Quantum bond vibrations in a C₂₈H₁₆ skeleton with seven six-membered rings

In a Su–Schrieffer–Heeger model without Coulomb terms, 28 π electrons in all, each of spin ½, move on 28 carbon atoms, bonded along 1–2–3–4–5–6–7–8–9–10–11–12–13–14–15–16–17–18–1, 3–28–27–26–5, 4–17, 6–15, 7–21–22–23–24–25–20–21, 8–13, 9–19–20. The one-electron matrix h has −t on each of the 34 bonds, and each t is the coordinate of its own untruncated oscillator, with the potential (t − 1)²/κ and the quantum ω. In units of an unstrained bond's hopping, κ = 0.4 and ω = 0.05. Enclose the ground energy E, counted from the free oscillators' zero-point energy.

Bounds are rounded outwards (lower ones down, upper ones up), and both terms of a bond's energy are rounded so as to lower it. The tables' gaps come from the printed numbers.

At t = 1, det(x + h) = x²(x − 1)⁴(x + 1)⁴(x¹⁸ − 30x¹⁶ + 383x¹⁴ − 2723x¹² + 11834x¹⁰ − 32410x⁸ + 55409x⁶ − 56077x⁴ + 29466x² − 5609). The occupied Hückel levels are −2.625, −2.393, −2.085, −1.905, −1.758, −1.513, −1.438, −1.254, −1.000, −1.000, −1.000, −1.000, −0.627, 0, which before rounding give −39.191. A Lewis structure that doubles 1–18, 3–28, 5–6, 7–8, 9–19, 10–11, 12–13, 14–15, 16–17, 20–25, 21–22, 23–24, 26–27, at t = 1.4, gives E ≤ −13·2.4 = −31.2.

At any geometry the electrons' energy is at least −tr|X|, with X = h − μ, and tr|X| ≤ tr(A + XA⁻¹X)/2 for every matrix A > 0. That is quadratic in the t's, so H lies above a set of softened harmonic oscillators. For μ = 0 and a diagonal A, each atom adds −A/2. A bond gains −ct², with c the mean of 1/A on its two atoms, and its ground energy is −c/(1 − κc) + (ω/2)(√(1 − κc) − 1).
A = 2, as in McClelland's bound, gives E ≥ −28·1 − 34(0.625 + 0.0027) = −49.3418. Better, take A = 1.8 on the 16 atoms with two bonds and 2.2 on the twelve atoms with three bonds:
nine bonds of type 2–2: c = 5/9, 1 − κc = 7/9, energy −0.7143 − 0.003
14 bonds of type 2–3: c = 50/99, 1 − κc = 79/99, energy −0.633 − 0.0027
eleven bonds of type 3–3: c = 5/11, 1 − κc = 9/11, energy −0.5556 − 0.0024
So E ≥ −(16·1.8 + 12·2.2)/2 − 9·0.7173 − 14·0.6357 − 11·0.558 = −49.0935.

From above, relaxing the bonds to t = 1 + κp, with p the bond order, moves the levels to −3.19, −2.93, −2.57, −2.34, −2.19, −1.88, −1.78, −1.56, −1.25, −1.25, −1.23, −1.22, −0.80, 0, at an elastic cost of 4.581. From the unrounded levels, that determinant gives E ≤ −43.770, and mixing in states with one phonon and one electron–hole pair gives E ≤ −43.809 (50 ms). The unrounded levels' HOMO–LUMO gap stays at 0. The tables give upper minus lower bound relative to the upper bound's gain over Hückel, here 4.618. The choice A = |X|, with μ at the Fermi level, makes the inequality exact at one geometry. The first two rows are worked above, and the last bound is a separate certificate with a full matrix A.
A | E ≥ | gap
a number | −49.3418 | 120%
by number of bonds | −49.0935 | 114%
|X| with every t ≈ 1.23 | no bound: A is singular | undefined
|X| at the relaxed geometry | no bound: A is singular | undefined
optimized (10 ms) | −44.122 | 6.8%

The optimized A leaves frequencies of 0.42 to 0.90 times ω. Against the determinant it loses 0.352, 40% of that in the potential's minimum and 60% in zero-point energy, while the phonon admixture gains 0.039. Uncertified:
bonds | relaxed t | mean t in the lower bound
1–2, 1–18, 10–11, 11–12 | 1.27 | 1.27
2–3, 3–28, 4–5, 9–10, 12–13, 15–16, 17–18 | 1.22 | 1.22
3–4, 20–21, 20–25 | 1.21 | 1.21
4–17, 6–15, 8–9, 8–13 | 1.20 | 1.20
5–6 | 1.19 | 1.19
5–26, 13–14, 21–22, 23–24 | 1.24 | 1.24
6–7 | 1.22 | 1.21
7–8, 14–15, 16–17, 19–20 | 1.23 | 1.23
7–21 | 1.18 | 1.18
9–19 | 1.24 | 1.23
22–23 | 1.28 | 1.28
24–25 | 1.29 | 1.29
26–27 | 1.26 | 1.26
27–28 | 1.28 | 1.27

one change | range of relaxed t | E ≥, relaxed A | E ≥, optimized A | E ≤ | gap
ω = 0.03 | as above | singular | −44.033 | −43.794 | 5.2%
ω = 0.3 | as above | singular | −44.957 | −43.973 | 21%
ω = 0.5 | as above | singular | −45.522 | −44.077 | 30%
ω = 1 | as above | singular | −46.807 | −44.279 | 50%
κ = 0.1 | 1.05 to 1.07 | singular | −40.475 | −40.347 | 11%
κ = 0.2 | 1.09 to 1.14 | singular | −41.698 | −41.502 | 8.5%
κ = 0.3 | 1.14 to 1.22 | singular | −42.912 | −42.656 | 7.4%
κ = 1.2 | 1.54 to 1.91 | singular | −53.796 | −53.028 | 5.6%
κ = 1.5 | 1.66 to 2.16 | singular | −57.462 | −56.484 | 5.7%